A sum of squares for spinless fermions on a ring of seven sites

The c are fermion operators, and n = c†c. There are N particles. Enclose the lowest eigenvalue E₀ of
  (a) H = n₁n₂ + n₁n₇ + n₂n₃ + n₃n₄ + n₄n₅ + n₅n₆ + n₆n₇ + (2c†₁c₂ + 2c†₁c₇ + 2c†₂c₃ + 2c†₃c₄ + 2c†₄c₅ + 2c†₅c₆ + 2c†₆c₇ + h.c.); N = 4
  (b) H = n₁n₂ + n₁n₇ + n₂n₃ + n₃n₄ + n₄n₅ + n₅n₆ + n₆n₇ − (2c†₁c₂ + 2c†₁c₇ + 2c†₂c₃ + 2c†₃c₄ + 2c†₄c₅ + 2c†₅c₆ + 2c†₆c₇ + h.c.); N = 2

Bounds are rounded outwards (lower ones down, upper ones up). Unless stated otherwise, percentages come from the rounded numbers as printed.

(a) The aim is to write the energy as a constant plus squares A†A, whose means cannot be negative. H is unchanged by complex conjugation and the site permutations (1 2 3 4 5 6 7) and (1 2)(3 7)(4 6). Average the ground state over the group that these generate, and write ≃ between operators that then have equal means. Then H ≃ 28c†₁c₂ + 7n₁n₂. Take
  A₁ = 4c₁ + 3c₂ + 3c₃ + 2c₄ − 2n₂c₁ + 3n₃c₂
    A₁†A₁ = 16n₁ + 9n₂ + 9n₃ + 4n₄ − 12n₁n₂ + 27n₂n₃ + (12c†₁c₂ + 12c†₁c₃ + 8c†₁c₄ + 9c†₂c₃ + 6c†₂c₄ + 6c†₃c₄ − 6n₂c†₁c₃ − 4n₂c†₁c₄ + 12n₃c†₁c₂ + 6n₃c†₂c₄ + h.c.) ≃ 38n₁ + 54c†₁c₂ + 36c†₁c₃ + 16c†₁c₄ + 15n₁n₂ + 24n₁c†₂c₃ − 8n₂c†₁c₄
  A₂ = 4c†₁ − c†₃ + 4c†₆ − 9c†₇ + 2n₁c†₇
    A₂†A₂ = 114 − 48n₁ − n₃ − 16n₆ − 81n₇ + 32n₁n₇ + (4c†₁c₃ − 16c†₁c₆ + 28c†₁c₇ + 4c†₃c₆ − 9c†₃c₇ + 36c†₆c₇ + 2n₁c†₃c₇ − 8n₁c†₆c₇ + h.c.) ≃ 114 − 146n₁ + 128c†₁c₂ − 24c†₁c₃ − 10c†₁c₄ + 32n₁n₂ − 16n₁c†₂c₃ + 4n₂c†₁c₄
  (Σn − 4) ≃ −4 + 7n₁, whose mean is 0
Let W = 2A₁†A₁ + 3A₂†A₂ + 52(Σn − 4), and compare it with the energy term by term:
operator | coefficient in W | in 18H
c†₁c₂ | 2·54 + 3·128 = 492 | 504
n₁n₂ | 2·15 + 3·32 = 126 | 126
n₁ | 2·38 + 3·(−146) + 52·7 = 2 | 0
c†₁c₃ | 2·36 + 3·(−24) = 0 | 0
c†₁c₄ | 2·16 + 3·(−10) = 2 | 0
n₁c†₂c₃ | 2·24 + 3·(−16) = 0 | 0
n₂c†₁c₄ | 2·(−8) + 3·4 = −4 | 0
1 | 3·114 + 52·(−4) = 134 | 0
So 18H ≃ W − 134 − 2n₁ + 12c†₁c₂ − 2c†₁c₄ + 4n₂c†₁c₄. As ⟨W⟩ ≥ 0 and products of n's have means in [0, 1] and the other terms in [−½, ½], E₀ ≥ (−134 − 2 − 6 − 1 − 2)/18 = −145/18 ≥ −8.0556.

For an upper bound, take the product (unnormalized; a ket lists its sites' occupations, and its own creation operators stand in the order of those sites):
  5|1100⟩ − 5|1010⟩ − 2|1001⟩ + 2|0110⟩ + 5|0101⟩ − 4|0011⟩ on sites 1, 2, 3 and 7, with ⟨c†₁c₂⟩ = −20/99, ⟨c†₁c₇⟩ = ⟨c†₂c₃⟩ = −5/11, ⟨n₁n₂⟩ = 25/99, ⟨n₁n₇⟩ = ⟨n₂n₃⟩ = 4/99, ⟨n₃⟩ = ⟨n₇⟩ = 5/11
  2|110⟩ − 3|101⟩ + 2|011⟩ on sites 4, 5 and 6, with ⟨c†₄c₅⟩ = ⟨c†₅c₆⟩ = −6/17, ⟨n₄⟩ = ⟨n₆⟩ = 13/17, ⟨n₄n₅⟩ = ⟨n₅n₆⟩ = 4/17
The blocks are created one after another. Between two of them, hopping has mean 0, and densities are independent. This gives 4·(−20/99) + 8·(−5/11) + 8·(−6/17) = −1112/153 from the hopping and 25/99 + 2·(4/99) + (5/11)·(13/17) + 2·(4/17) + (13/17)·(5/11) = 841/561 from the interaction. So ⟨H⟩ = −9709/1683 ≤ −5.7688.

Hence −8.0556 ≤ E₀ ≤ −5.7688, a gap of 31% of the energy that the trial state gains by hopping (7.268). Numerically (uncertified) E₀ ≈ −7.4600, so the upper bound has 74% of the slack. Of the unrounded lower bound's slack in the ground state, in shares rounded to add up, the squares in turn hold 23%, 22%, and the leftover terms 55%.

(b) Average as before. Then H ≃ −28c†₁c₂ + 7n₁n₂. Take
  A₁ = 3c₃ − 6c₅ + 9c₆ − 5c₇
    A₁†A₁ = 9n₃ + 36n₅ + 81n₆ + 25n₇ − (18c†₃c₅ − 27c†₃c₆ + 15c†₃c₇ + 54c†₅c₆ − 30c†₅c₇ + 45c†₆c₇ + h.c.) ≃ 151n₁ − 198c†₁c₂ + 24c†₁c₃ + 24c†₁c₄
  A₂ = 2c†₁ + 2c†₂ + 2c†₃ + 3c†₄ + 3c†₅ + 2c†₆ + 2c†₇
    A₂†A₂ = 38 − 4n₁ − 4n₂ − 4n₃ − 9n₄ − 9n₅ − 4n₆ − 4n₇ − (4c†₁c₂ + 4c†₁c₃ + 6c†₁c₄ + 6c†₁c₅ + 4c†₁c₆ + 4c†₁c₇ + 4c†₂c₃ + 6c†₂c₄ + 6c†₂c₅ + 4c†₂c₆ + 4c†₂c₇ + 6c†₃c₄ + 6c†₃c₅ + 4c†₃c₆ + 4c†₃c₇ + 9c†₄c₅ + 6c†₄c₆ + 6c†₄c₇ + 6c†₅c₆ + 6c†₅c₇ + 4c†₆c₇ + h.c.) ≃ 38 − 38n₁ − 74c†₁c₂ − 72c†₁c₃ − 72c†₁c₄
  (Σn − 2) ≃ −2 + 7n₁, whose mean is 0
Let W = 3A₁†A₁ + A₂†A₂ − 59(Σn − 2):
operator | in W | in 24H
c†₁c₂ | 3·(−198) − 74 = −668 | −672
n₁n₂ | 0 | 168
n₁ | 3·151 − 38 − 59·7 = 2 | 0
c†₁c₃ | 3·24 − 72 = 0 | 0
c†₁c₄ | 3·24 − 72 = 0 | 0
1 | 38 − 59·(−2) = 156 | 0
So 24H ≃ W − 156 − 2n₁ − 4c†₁c₂ + 168n₁n₂. Thus E₀ ≥ (−156 − 2 − 2)/24 = −20/3 ≥ −6.6667.

For an upper bound, fill the orthogonal orbitals (−3, −1, 1, 3, 2, 0, −2) and (1, 1, 1, 1, 1, 1, 1). Then γᵢⱼ = ⟨c†ᵢcⱼ⟩ is the sum of vᵢvⱼ/|v|² over the orbitals v, so γ₁₁ = γ₄₄ = 13/28, γ₂₂ = γ₃₃ = 5/28, γ₅₅ = γ₇₇ = 2/7, γ₆₆ = γ₅₆ = γ₆₇ = 1/7, γ₁₂ = γ₃₄ = 1/4, γ₁₇ = γ₄₅ = 5/14, γ₂₃ = 3/28. By Wick's theorem, ⟨nᵢnⱼ⟩ = γᵢᵢγⱼⱼ − γᵢⱼ², so ⟨n₁n₂⟩ = ⟨n₂n₃⟩ = ⟨n₃n₄⟩ = ⟨n₅n₆⟩ = ⟨n₆n₇⟩ = 1/49, ⟨n₁n₇⟩ = ⟨n₄n₅⟩ = 1/196. This gives −8·(1/4) − 8·(5/14) − 4·(3/28) − 8·(1/7) = −45/7 from the hopping and 5·(1/49) + 2·(1/196) = 11/98 from the interaction. So ⟨H⟩ = −619/98 ≤ −6.3163.

Hence −6.6667 ≤ E₀ ≤ −6.3163, a gap of 5.5% of the energy that the trial state gains by hopping (6.429). Numerically E₀ ≈ −6.4000, so the lower bound has 76% of the slack. The squares hold 14%, 16%, and the leftover terms 70%.